Casimir bounds for spins 5/2 on an elongated hexagonal pyramid

All 13 sites have spin s = 5/2. H = Σ J Sᵢ·Sⱼ over 24 bonds:
J = 1 on the path 1–2–…–6, the path 7–8–…–12, 1–6, 1–7, 1–13, 2–8, 2–13, 3–9, 3–13, 4–10, 4–13, 5–11, 5–13, 6–12, 6–13, 7–12
Bound E₀, the lowest of its 1.3×10¹⁰ energies, by splitting H into solvable pieces.

Bounds, including those in the coupled state's steps, are rounded outwards (lower ones down, upper ones up). Gaps, the slack and its shares come from the printed numbers.

If H is a sum of pieces, E₀ is at least the sum of their lowest eigenvalues. S(A) sums the spins on the sites A, so S(A)² = Σ s(s+1) + 2Σ Sᵢ·Sⱼ. Two such spins of sizes a and b, coupled to c (written a ⊗ b → c), have S(A)·S(B) = [c(c+1) − a(a+1) − b(b+1)]/2. Images are under the 12 symmetries generated by (2 6)(3 5)(8 12)(9 11) and (1 2 3 4 5 6)(7 8 9 10 11 12).

Minimizing each bond, E₀ ≥ −24×(5/2)×(5/2 + 1) = −210. That would need S₁₃·S(1…6) = −6×8.75 = −52.5, below its minimum −40.

A star is a site with some of its neighbours. A linear program shares the couplings among stars:
  0.5 S₁₃·S(1…6) ≥ −0.5×(5/2)×(15 + 1) = −20
  0.5 S₁·S(2,6,7,13) ≥ −0.5×(5/2)×(10 + 1) = −13.75 [6 images]
  0.5 S₇·S(1,8,12) ≥ −0.5×(5/2)×(15/2 + 1) = −10.625 [6 images]
Pairs in several pieces get their full J: 2×0.5 = 1 on 1–2, 1–7, 1–13, 7–8 (and pairs equivalent by symmetry). So E₀ ≥ −20 − 6×13.75 − 6×10.625 = −166.25. No weights do better: ⟨Sᵢ·Sⱼ⟩ = −175/24 on 1–2, 1–6, 2–3, 3–4, 4–5, 5–6; −6.25 on 1–7, 2–8, 3–9, 4–10, 5–11, 6–12; −20/3 on 1–13, 2–13, 3–13, 4–13, 5–13, 6–13; −7.5 on 7–8, 7–12, 8–9, 9–10, 10–11, 11–12 obeys all such inequalities at this energy. But it makes S(1,2,13)² = 26.25 + 2×(−175/24 − 2×20/3) = −15, below its minimum 0.75.

Adding triangles:
  0.5 S₇·S(1,8,12) ≥ −0.5×(5/2)×(15/2 + 1) = −10.625 [6 images]
  0.25 S₁·S(2,7) ≥ −0.25×(5/2)×(5 + 1) = −3.75 [12 images]
  0.25 S(1,2,13)² ≥ 0.25×(1/2)×(3/2) = 0.1875; likewise S(1,6,13)², S(2,3,13)², S(3,4,13)², S(4,5,13)² and S(5,6,13)²
Pairs in several pieces get their full J: 0.5 + 2×0.25 = 1 on 1–2, 1–7; 2×0.5 = 1 on 1–13, 7–8 (and pairs equivalent by symmetry). Subtract the squares' s(s+1) terms, 4.5×8.75 = 39.375. So E₀ ≥ −6×10.625 − 12×3.75 + 6×0.1875 − 39.375 = −147. Bicliques such as S(1,3)·S(2,13) gain nothing.

S(A)², S(B)² and S(A)·S(B) commute, so mixed pieces are solvable too, bonded or not:
  −(13/500) S(1,3,13)·S(7,8,12) + (1/125) S(1,3,13)² + (2/125) S(7,8,12)² is least at 15/2 ⊗ 11/2 → 13: −(13/500)×(165/4) + (1/125)×(255/4) + (2/125)×(143/4) = 19/2000 [12 images]
  −(7/125) S₇·S(2,6,8,9,13) + (13/1000) S(2,6,8,9,13)² is least at 5/2 ⊗ 9/2 → 7: −(7/125)×(45/4) + (13/1000)×(99/4) = −1233/4000 [12 images]
  (1/2) S₁·S(2,6,7,13) + (83/1000) S(2,6,7,13)² is least at 5/2 ⊗ 7 → 9/2: (1/2)×(−20) + (83/1000)×56 = −669/125 [6 images]
  (233/500) S₇·S(1,8,12) + (3/125) S(1,8,12)² is least at 5/2 ⊗ 15/2 → 5: (233/500)×(−85/4) + (3/125)×(255/4) = −3349/400 [6 images]
  −(1/4) S₁·S₃ ≥ −(1/4)×(5/2)×(5/2) = −25/16; likewise S₁·S₅, S₂·S₄, S₂·S₆, S₃·S₅ and S₄·S₆
  (17/500) S₁·S₇ ≥ −(17/500)×(5/2)×(5/2 + 1) = −119/400; likewise S₂·S₈, S₃·S₉, S₄·S₁₀, S₅·S₁₁ and S₆·S₁₂
  −(1/20) S₁·S₈ ≥ −(1/20)×(5/2)×(5/2) = −5/16 [12 images]
  −(1/500) S₇·S₁₃ ≥ −(1/500)×(5/2)×(5/2) = −1/80; likewise S₈·S₁₃, S₉·S₁₃, S₁₀·S₁₃, S₁₁·S₁₃ and S₁₂·S₁₃
Pairs in several pieces get their full J: 2×1/2 = 1 on 1–2; 83/500 + 2×13/500 + 2×2/125 − 1/4 = 0 on 1–3; 1/2 + 233/500 + 17/500 + 2×13/500 − 2×13/500 = 1 on 1–7; 83/500 + 6/125 + 13/500 − 3×13/500 − 1/20 − 2×7/125 = 0 on 1–8; 13/500 − 13/500 = 0 on 1–9; 2×13/500 − 2×13/500 = 0 on 1–10; 1/2 + 2×83/500 + 4×13/500 + 4×2/125 = 1 on 1–13; 2×233/500 + 4×4/125 + 2×13/500 − 2×7/125 = 1 on 7–8; 6/125 + 2×4/125 − 2×7/125 = 0 on 7–9; 83/500 + 4×13/500 − 1/500 − 6×13/500 − 2×7/125 = 0 on 7–13 (and pairs equivalent by symmetry). Subtract the squares' s(s+1) terms, (1017/250)×(35/4) = 7119/200. So E₀ ≥ 12×19/2000 − 12×1233/4000 − 6×669/125 − 6×3349/400 − 6×25/16 − 6×119/400 − 12×5/16 − 6×1/80 − 7119/200 = −17064/125.

Any state's mean energy bounds E₀ from above. A collinear state with 2, 4, 6, 7, 9, 11 down frustrates 1–13, 3–13, 5–13 and gives −21×6.25 + 3×6.25 = −112.5. In a coupled state Sᵢ acts as gᵢS(A) (projection theorem), with g = 1 at first. Joining A to B adds the energy K times the product S(A)·S(B), where K = Σ J gᵢgⱼ over the bonds between them:
  Align S(1,8,12) to 15/2: g = 1/3.
  Align S(2,4,6) to 15/2: g = 1/3.
  Align S(5,10) to 5: g = 1/2.
  S(2,4,6) with S₁₃, 15/2 ⊗ 5/2 → 7: product (56 − 63.75 − 8.75)/2 = −8.25, K = 3×1×(1/3) = 1, energy −8.25; g scales by (63.75 − 8.25)/56 = 111/112 and 1/112.
  S(1,8,12) with S₇, 15/2 ⊗ 5/2 → 5: product (30 − 63.75 − 8.75)/2 = −21.25, K = 3×1×(1/3) = 1, energy −21.25; g scales by (63.75 − 21.25)/30 = 17/12 and −5/12.
  S(1,7,8,12) with S(5,10), 5 ⊗ 5 → 10: product (110 − 30 − 30)/2 = 25, K = 0, energy 0; g scales by 1/2 and 1/2.
  S(1,5,7,8,10,12) with S₁₁, 10 ⊗ 5/2 → 15/2: product (63.75 − 110 − 8.75)/2 = −27.5, K = 2×1×(1/4) + 1×(17/72) = 53/72, energy −2915/144; g scales by (110 − 27.5)/63.75 = 22/17 and −5/17.
  S(1,5,7,8,10,11,12) with S₃, 15/2 ⊗ 5/2 → 10: product (110 − 63.75 − 8.75)/2 = 18.75, K = 0, energy 0; g scales by (63.75 + 18.75)/110 = 3/4 and 1/4.
  S(1,3,5,7,8,10,11,12) with S₉, 10 ⊗ 5/2 → 15/2: product (63.75 − 110 − 8.75)/2 = −27.5, K = 1×(1/4) + 1×(11/48) + 1×(33/136) = 589/816, energy < −19.849; g scales by (110 − 27.5)/63.75 = 22/17 and −5/17.
  S(1,3,5,7…12) with S(2,4,6,13), 15/2 ⊗ 7 → 1/2: product (0.75 − 63.75 − 56)/2 = −59.5, K > 0.92520, energy < −55.049.
So E₀ ≤ −8.25 − 21.25 − 2915/144 − 19.849 − 55.049 < −124.64, with S = 1/2.

method | certified E₀ | relative gap to −129.45
24 bonds | ≥ −210.00 | 62%
+ 147 stars | ≥ −166.25 | 28%
+ 6 triangles | ≥ −147.00 | 14%
+ 12 bicliques | ≥ −147.00 | 14%
66 pieces as above | ≥ −136.52 | 5.5%
best mixed pieces found on pairs, ≤ 6 connected sites, stars or bicliques (0.2 s) | ≥ −135.92 | 5.0%
SDP, ⟨O†O⟩ ≥ 0 for O linear in the spins (12 moments, <0.1 s) | ≥ −162.96 | 26%
SDP, O quadratic (322 moments, 0.5 s) | ≥ −130.15 | 0.54%
collinear | ≤ −112.50 | 13%
coupled | ≤ −124.64 | 3.7%
matrix-product state (80 multiplets kept, S = 1/2, 5 s) | ≤ −129.45 | 0

Uncertified ⟨Sᵢ·Sⱼ⟩, averaged over images, in the matrix-product state (coupled state in brackets): −6.18 (−6.12) on 1–2, −6.86 (−6.44) on 1–7, −1.68 (−1.46) on 1–13, −6.85 (−6.75) on 7–8. The last split's slack, −129.45 + 136.512 = 7.062, divides among its pieces by how far their means in that state (from unrounded correlations) exceed their minima:
piece | mean | minimum | share with images
−0.056 S₇·S(2,6,8,9,13) + 0.013 S(2,6,8,9,13)² | −0.177 | −1233/4000 | 22%
0.466 S₇·S(1,8,12) + 0.024 S(1,8,12)² | −8.11 | −8.3725 | 22%
−0.026 S(1,3,13)·S(7,8,12) + 0.008 S(1,3,13)² + 0.016 S(7,8,12)² | 0.125 | 0.0095 | 20%
0.5 S₁·S(2,6,7,13) + 0.083 S(2,6,7,13)² | −5.143 | −5.352 | 18%
−0.25 S₁·S₃ | −1.467 | −1.5625 | 8%
0.034 S₁·S₇ | −0.233 | −0.2975 | 5%
−0.05 S₁·S₈ | −0.292 | −0.3125 | 3%
−0.002 S₇·S₁₃ | −0.001 | −0.0125 | 1%
Rounding makes the shares total 99%.